Temple's bound for an excited level of Li₂H₄⁹⁺ as a piece of the face-centred cubic lattice

Nuclei 1–6, of charges 1, 3, 1, 1, 1, 3, are fixed at (0,0,1), (0,1,0), (1,0,0), (2,0,1), (3,0,0) and (3,1,1), in units of 1.5/√2. An electron in ℝ³, at distances r₁, …, r₆ from them, has H = −½Δ − 1/r₁ − 3/r₂ − 1/r₃ − 1/r₄ − 1/r₅ − 3/r₆ in atomic units. We enclose the lowest level E that transforms like x under C₂, about the centroid, from a trial function's mean ⟨H⟩ and variance σ².

Bounds are rounded outwards (lower ones down, upper ones up), and gaps come from the printed numbers. Each basis's ⟨H⟩ and Eckart's numerator are rounded up, and ρ and Eckart's denominator down.

The point group C₂ makes the sites within {1,5}, {2,6} and {3,4} equivalent. The distances, which the sums use unrounded, are
site | to 1 | to 2 | to 3 | to 4 | to 5 | to 6 | others' charge/distance, summed
1 | 0 | 1.5 | 1.5 | 2.12 | 3.35 | 3.35 | 4.33
2 | 1.5 | 0 | 1.5 | 2.60 | 3.35 | 3.35 | 2.91
3 | 1.5 | 1.5 | 0 | 1.5 | 2.12 | 2.60 | 4.96

All trial functions below have E's symmetry. If ρ is at most the next level of that symmetry, then ⟨(H−E)(H−ρ)⟩ ≥ 0, so E ≥ ⟨H⟩ − σ²/(ρ − ⟨H⟩) once ⟨H⟩ < ρ. Birman–Schwinger with N Sturmian shells on each of the 6 sites and a bounded tail certifies these floors under the first three such levels:
N | lowest | second | third | time
2 | −14.3 | −8.14 | −7.97 | 30 ms
4 | −9.81 | −5.43 | −4.84 | 30 ms
6 | −8.44 | −4.91 | −4.42 | 0.1 s
8 | −7.90 | −4.77 | −4.37 | 0.5 s
10 | −7.693 | −4.716 | −4.350 | 2.3 s
So take ρ = −4.72.

As a first trial function u, add up
e^(−0.6rᵢ²) + 10e^(−3rᵢ²) + 9e^(−20rᵢ²) for i = 2, and its negative for i = 6.
With T = −½Δ and V = T − H, normalized u has ⟨T⟩ = 4.64, ⟨V⟩ = 11.97, ‖Tu‖² = 70.6, 2⟨Tu,Vu⟩ = 208.9 and ⟨V²⟩ = 213.6. So ⟨H⟩ is in [−7.34, −7.33] and σ² = ‖Hu‖² − ⟨H⟩² ≈ 70.6 − 208.9 + 213.6 − 53.8, from unrounded integrals, is at most 21.6, which gives E ≥ −7.34 − 21.6/2.61 ≥ −15.7.

Now give each site Gaussians with exponents 0.06×2.5ʲ, j = 0–32 for s, 0–16 for p, 0–7 for d and 2–5 for f, and keep their combinations of that symmetry; the interval integrals take 25 s. Temple uses the Ritz vector, and Lehmann's bound is Temple's maximized over the basis, which grows in j or in angular momentum, whichever gives the smaller σ². The split is the percentage of σ² within 0.05 of a site, from 0.05 to 0.5, and beyond 0.5 (uncertified).
basis | size | ⟨H⟩ | σ² ≤ | split | Temple | Lehmann | its gap/(−E)
s, j≤4 | 15 | −6.854 | 18.1 | 40/52/8 | −15.34 | −10.96 | 55%
s, j≤7 | 24 | −7.403 | 16.7 | 87/12/1 | −13.63 | −9.98 | 35%
s, j≤11 | 36 | −7.423 | 3.61 | 96/1/3 | −8.76 | −8.42 | 13%
s, j≤16 | 51 | −7.423 | 0.509 | 73/7/20 | −7.62 | −7.60 | 2.4%
s, j≤21 | 66 | −7.4231 | 0.181 | 22/21/57 | −7.491 | −7.475 | 0.70%
sp, j≤21 | 219 | −7.4469 | 0.0463 | 80/4/16 | −7.464 | −7.464 | 0.23%
sp, j≤26 | 234 | −7.44696 | 0.0131 | 30/14/56 | −7.4518 | −7.4510 | 0.054%
spd, j≤26 | 354 | −7.44772 | 0.00431 | 87/3/10 | −7.4494 | −7.4493 | 0.021%
spd, j≤32 | 372 | −7.447729 | 0.000840 | 33/15/52 | −7.44804 | −7.44800 | 0.0036%
spdf, j≤32 | 456 | −7.447747 | 0.000435 | 58/11/31 | −7.44791 | −7.44790 | 0.0021%
In the last row Temple's bound is 0.000435/2.73 ≈ 0.00016 under ⟨H⟩, and beats the Sturmian floor −7.693.

Raising the top exponent from 1431 to 139698 divides σ² by 7.1 and lifts Temple's bound by 1.1, while the unrounded ⟨H⟩ moves by 9×10⁻⁵. A missing cusp costs variance in proportion to (charge × ψ)² at the site. The best ψ has |ψ| = 0.059 at {1,5}, |ψ| = 2.0 at {2,6} and |ψ| = 0.069 at {3,4}, which, counting every site, predicts shares of <1%, 100% and <1%; within 0.05 of the sites, the row s, j≤11 has <1%, 100% and <1%. In the row s, j≤7, Lehmann's vector cuts Temple's error, measured from −7.447747, 2.4-fold although only 48% of it is the wanted state; 38% is the last row's second Ritz state, at −4.65.

Leaving out some of the 456 functions moves the two unrounded bounds as follows:
left out | ⟨H⟩ rises by | Lehmann falls by
j>11 | 9.1×10⁻⁵ | 0.45
exponents up to 0.15 | 5.3×10⁻⁷ | 2.1×10⁻⁶
p | 0.0027 | 0.0066
d | 0.00044 | 0.0013
f | 1.8×10⁻⁵ | 9.6×10⁻⁵
those on {1,5} | 0.00035 | 0.00089
those on {2,6} | 1.1 | 1.1
those on {3,4} | 0.00058 | 0.0012

The second level's floor from N = 2, −8.14, is under E itself and can't serve as ρ. With ρ = −5.43 from N = 4, Temple's last gap would be 0.00022 in place of 0.00016. Lehmann's method with two levels under ρ = −4.35 gives E ≥ −7.44789. Its floor for the second level of this symmetry, with the second Ritz value, puts that level in [−4.65553, −4.65498], which is [2.79221, 2.79291] above E. By Eckart's inequality, at most (⟨H⟩ − E)/(ρ − E) ≤ 0.00015/2.72 ≤ 5.6×10⁻⁵ of the last Ritz vector's squared norm lies outside the true state. Altogether −7.44789 ≤ E ≤ −7.447747.